A spin-6 Bose gas with collision energies 5, 0, 0, 7, 6, 3, 6: bounds for all particle numbers

N bosons of spin f = 6 share one spatial mode, so each has 13 states. With n_F the number of pairs of total spin F = 0, 2, 4, 6, 8, 10, 12,
H = 5 n₀ + 7 n₆ + 6 n₈ + 3 n₁₀ + 6 n₁₂.
Bound the ground-state energy E_N for every N, and the energy per pair e = lim 2E_N/N².

Bounds are rounded outwards (lower ones down, upper ones up), and the certificate's constant and x_F terms down. Gaps and percentages come from the printed numbers, and pair fractions are rounded to sum to 1.

The energy per pair is linear in the fractions x_F of pairs with each F, and any condensate bounds it from above. In one Zeeman state the x_F are squared Clebsch–Gordan coefficients, and the energies are about 6 for |6⟩, 4.565 for |5⟩, 5.245 for |4⟩, 5.660 for |3⟩, 4.399 for |2⟩, 4.044 for |1⟩ and 4.333 for |0⟩. The lowest has x = (0, 21/143, 280/2431, 420/3553, 360/2717, 16170/96577, 2376/7429). Among all superpositions of two Zeeman states, the following have the two lowest interior minima. The state √p |6⟩ + √(1 − p) |−5⟩ has at most 6 p² + (105/23) (1 − p)² + 3.8059 p(1 − p), which is at most 3.517 at p = 0.394. The state √p |6⟩ + √(1 − p) |−6⟩ has at most 6 p² + 6 (1 − p)² + 2.5695 p(1 − p), which is at most 3.643 at p = 1/2. Varying all 13 amplitudes gives e ≤ 3.428, with x ≈ (0.001, 0.057, 0.246, 0.057, 0.130, 0.270, 0.239).

For k = 1, …, 12, the rank-k multipole's square, N + 2 Σ R_k(F) n_F with the 6j symbol R_k(F) = 13{6 6 F; 6 6 k}, isn't negative. So G_k = Σ R_k(F) x_F ≥ −1/(N − 1), which tends to 0. Minimizing over the x_F under such conditions bounds e from below. Start from e ≥ 0 at x₂ = 1, and each time impose the violated one that gains most. Only the closest runners-up are named, and bounds come from the unrounded minima.
1. G₁ = (−42 x₀ − 39 x₂ − 32 x₄ − 21 x₆ − 6 x₈ + 13 x₁₀ + 36 x₁₂)/42 is −13/14 there. Imposing G₁ ≥ 0 gives e ≥ 2.133, at x₄ = 13/45 and x₁₀ = 32/45. In its place, G₆ (which was −0.14) would give 0.600, G₁₀ (which was −0.36) would give 0.162 and G₃ (which was −0.60) would give no gain.
2. G₃ = (−308 x₀ − 184 x₂ + 19 x₄ + 140 x₆ + 58 x₈ − 132 x₁₀ + 121 x₁₂)/308 is −0.287 there. Imposing G₃ ≥ 0 gives e ≥ 2.525, at x₄ ≈ 0.426, x₁₀ ≈ 0.306 and x₁₂ ≈ 0.268. In its place, G₂ (which was −0.15) would give 2.294, G₄ (which was −0.13) would give 2.210 and G₉ (which was −0.075) would give 2.171.
3. G₉ = (−9044 x₀ + 4522 x₂ − 3192 x₄ + 1505 x₆ + 2762 x₈ + 349 x₁₀ + 4 x₁₂)/9044 is −0.138 there. Imposing G₉ ≥ 0 gives e ≥ 2.797, at x₂ ≈ 0.184, x₄ ≈ 0.278, x₁₀ ≈ 0.144 and x₁₂ ≈ 0.394. In its place, G₄ (which was −0.11) would give 2.722.
4. G₁₀ = (624036 x₀ − 222870 x₂ − 20976 x₄ + 254541 x₆ + 77694 x₈ + 4981 x₁₀ + 36 x₁₂)/624036 is −0.074 there. Imposing G₁₀ ≥ 0 gives e ≥ 3.283, at x₂ ≈ 0.107, x₄ ≈ 0.232, x₆ ≈ 0.108, x₁₀ ≈ 0.264 and x₁₂ ≈ 0.289. In its place, G₆ (which was −0.027) would give 2.919.
5. G₄ = (47124 x₀ + 17136 x₂ − 17297 x₄ − 12600 x₆ + 16542 x₈ − 1584 x₁₀ + 9801 x₁₂)/47124 is −0.024 there. Imposing G₄ ≥ 0 gives e ≥ 3.299, at x₂ ≈ 0.080, x₄ ≈ 0.248, x₆ ≈ 0.057, x₈ ≈ 0.091, x₁₀ ≈ 0.264 and x₁₂ ≈ 0.260.
All 12 now hold. As Σ x_F = 1,
5 x₀ + 7 x₆ + 6 x₈ + 3 x₁₀ + 6 x₁₂ ≥ 3.2992 + 1.831 G₁ + 2.498 G₃ + 4.412 G₉ + 7.197 G₁₀ + 0.707 G₄ + 2.5378 x₀,
so for every N, 3.2992 N(N − 1) − 16.645 N ≤ 2E_N ≤ 3.428 N(N − 1). This certificate is rounded.

Unrounded, the best condensate has, for k ≤ 8, G₁ ≈ 0, G₂ ≈ 0.12, G₃ ≈ 0.0087, G₄ ≈ 0.0021, G₅ ≈ 0.18, G₆ ≈ 0.024, G₇ ≈ 0.085, G₈ ≈ 0.12. With its energy rounded up to 3.428, the excess of 0.1288 over 3.2992 comes from the certificate's terms (multiplier times value in the unrounded state), led by 7.197·0.0141 for G₁₀ (79%) and 2.498·0.00870 for G₃ (17%).

Any q of the bosons have at least the q-particle ground energy, so that energy per pair also bounds e. It can be taken for the plain H, or after subtracting the best multiples of the G_k.
q | levels | e ≥, plain | e ≥, with G_k | gap | time
2 | 7 | 0.000 | 3.299 | 12% | 2 ms
3 | 25 | 1.237 | 3.299 | 12% | 0.1 s
4 | 86 | 1.946 | 3.299 | 12% | 0.4 s
6 | 676 | 2.436 | 3.299 | 12% | 2 s
Gaps are shares of 411/91 − 3.428, the gain over the mean pair energy. So 3.299 ≤ e ≤ 3.428. With the energy capped at that upper bound, the linear program proves that the optimal condensate has x₀ ≤ 0.032 and a spin per boson, √(42 G₁), of at most 1.72.

At finite N, the bounds on E_N are:
N | ≥ (same certificate) | ≥ (linear program at this N) | ≤ (diagonalization) | ≤ (condensate)
4 | −13.5 | 7.2 | 11.7 | 20.6
5 | −8.7 | 14.3 | 22.1 | 34.3
6 | −0.5 | 23.6 | 36.6 | 51.5
8 | 25.7 | 52.8 | 76.3 | 96.0
9 | 43.8 | 71.7 | 102.7 | 123.5